Quantum energy of scalar vibrations on the NbO net with two types of bond at T = 1/4

The infinite NbO net has sites A, B and C in each cell (r₁,r₂,r₃). With a bare letter meaning cell 0, the bonds of type 1 are the translates of A–B, A–B(−1,−1,0), A–C, A–C(−1,0,−1) and B–C(0,1,0); those of type 2 are the translates of B–C(0,0,−1). Each site has one displacement u, with mass 1. Bonds have energy ½κ(u − u′)², with κ = 3 on type 1 and 1 on type 2. With ħ and Boltzmann's constant 1, bound W, the excess of the quantum over the classical mean energy per mode.

Bounds are rounded outwards (lower ones down, upper ones up), and the gaps between them come from the printed numbers.

W is the mean of g = T(y coth y − 1), y = 2√x, over the eigenvalues x = ω² of D, the matrix of force constants. As a sum of 2Tx/(x + ν²) over Matsubara frequencies ν, g(x) has derivatives of alternating sign. The absolute entries of D map the site weights (4, 3, 3) to (84, 66, 66), at most 22 times as much, so x ≤ 22.

Summing the squares in a row of Dᵏ gives the diagonal of D²ᵏ.
At A, D²: 12² + 4×3² = 180; D⁴: 180² + 4×66² + 8×9² + 4×3² = 50508; D⁶: 2952² + 4×1257² + 4×306² + 4×288² + 4×96² + 8×36² + 12×27² + 8×9² = 15797448.
At B and C, D²: 10² + 3×3² + 1² = 128; D⁴: 128² + 2×66² + 60² + 20² + 8×9² + 4×3² = 29780; D⁶: 1876² + 2×1257² + 1041² + 355² + 8×288² + 2×96² + 2×90² + 8×36² + 10×27² + 9×9² + 3² = 8605760.

For k = 0, 1, …, the moments mₖ = ⟨xᵏ⟩ begin 1, 32/3, 436/3, 6704/3, 110068/3, 1880672/3, 33008968/3, 590807648/3. The means of (22 − x)xᵏ begin 34/3, 268/3, 2888/3, 37420/3, 540824/3, 8365816/3.

A Gauss, Radau or Lobatto rule replaces the spectrum by a few weighted nodes with the same moments up to order K, fixing none, one or both ends of x's range as nodes. The others are the roots of a polynomial that is orthogonal under the weight which vanishes at those ends. The rule integrates a Hermite interpolant of g, whose remainder has one sign, so rules with a node at 0 give lower bounds and the others upper bounds.
K = 1: Lobatto gives (17/33) g(0) + (16/33) g(22), so W ≥ 1.015.
   Gauss gives g(32/3), so W ≤ 1.384.
K = 2: Radau gives (71/327) g(0) + (256/327) g(109/8), so W ≥ 1.249.
   Radau gives (289/360) g(134/17) + (71/360) g(22) ≈ 0.9263 + 0.4132, so W ≤ 1.340.
K = 3: Lobatto gives 0.1383 g(0) + 0.7386 g(722/67) + (509/4136) g(22) ≈ 0 + 1.0277 + 0.2578, so W ≥ 1.285.
   Gauss, from the roots of 71x² − 1540x + 6108, gives 0.51587 g(5.2248) + 0.48413 g(16.465) ≈ 0.461 + 0.861, so W ≤ 1.322.
K = 4: Radau, from the roots of 509x² − 12484x + 63459, gives 0.06730 g(0) + 0.5424 g(7.192) + 0.39030 g(17.334) ≈ 0 + 0.5917 + 0.7149, so W ≥ 1.306.
   Radau, from the roots of 3296x² − 62287x + 211002, gives 0.42286 g(4.4226) + 0.51836 g(14.475) + 0.05878 g(22) ≈ 0.3391 + 0.8565 + 0.1232, so W ≤ 1.319.
K = 5: Lobatto, from the roots of 35167x² − 768164x + 3367569, gives 0.04585 g(0) + 0.4757 g(6.072) + 0.441068 g(15.7717) + 0.037359 g(22) ≈ 0 + 0.46723 + 0.76555 + 0.07827, so W ≥ 1.3110.
   Gauss, from the roots of 4271x³ − 138084x² + 1255441x − 2867424, gives 0.296180 g(3.45950) + 0.420355 g(10.6515) + 0.283465 g(18.2196) ≈ 0.2017 + 0.5809 + 0.5341, so W ≤ 1.3167.
K = 6: Radau, from the roots of 34136x³ − 1222463x² + 12948500x − 37732353, gives 0.02642 g(0) + 0.3718 g(4.792) + 0.37221 g(12.368) + 0.22955 g(18.652) ≈ 0 + 0.3141 + 0.5614 + 0.4383, so W ≥ 1.3138.
   Radau, from the roots of 1698615x³ − 49531108x² + 397514246x − 795592686, gives 0.2380 g(3.020) + 0.39514 g(9.1017) + 0.346586 g(17.0376) + 0.020294 g(22) ≈ 0.14770 + 0.49727 + 0.62865 + 0.04252, so W ≤ 1.3162.

Gaps are relative to the last row's midpoint, W ≈ 1.32, and some odd K are skipped.
K | W ≥ | W ≤ | gap/W
6 | 1.3138 | 1.3162 | 0.18%
7 | 1.3146 | 1.3158 | 0.091%
8 | 1.31499 | 1.31555 | 0.042%
10 | 1.31525 | 1.31539 | 0.011%
12 | 1.315316 | 1.315350 | 0.0026%
14 | 1.3153305 | 1.3153392 | 0.00066%
16 | 1.3153342 | 1.3153365 | 0.00017%
These rules and 16 exact moments took 0.1 s. The Wigner–Kirkwood series begins 32/9 − 1744/135 + 214528/2835 − 1006336/2025 ≈ −430.6, with growing terms. Over a range of T, K = 8 gives:
T | W ≥ | W ≤
1 | 0.739683 | 0.739684
1/2 | 1.082101 | 1.082114
1/4 | 1.31499 | 1.31555
1/8 | 1.4379 | 1.4400
1/16 | 1.4996 | 1.5025

Taking diagonal elements on B alone, with moments 1, 10, 128, 1876, 29780, 497464, …, bounds its kinetic energy per coordinate: 0.7589156 ≤ ⟨p²/2m⟩ ≤ 0.7589168, where classically it is 1/8.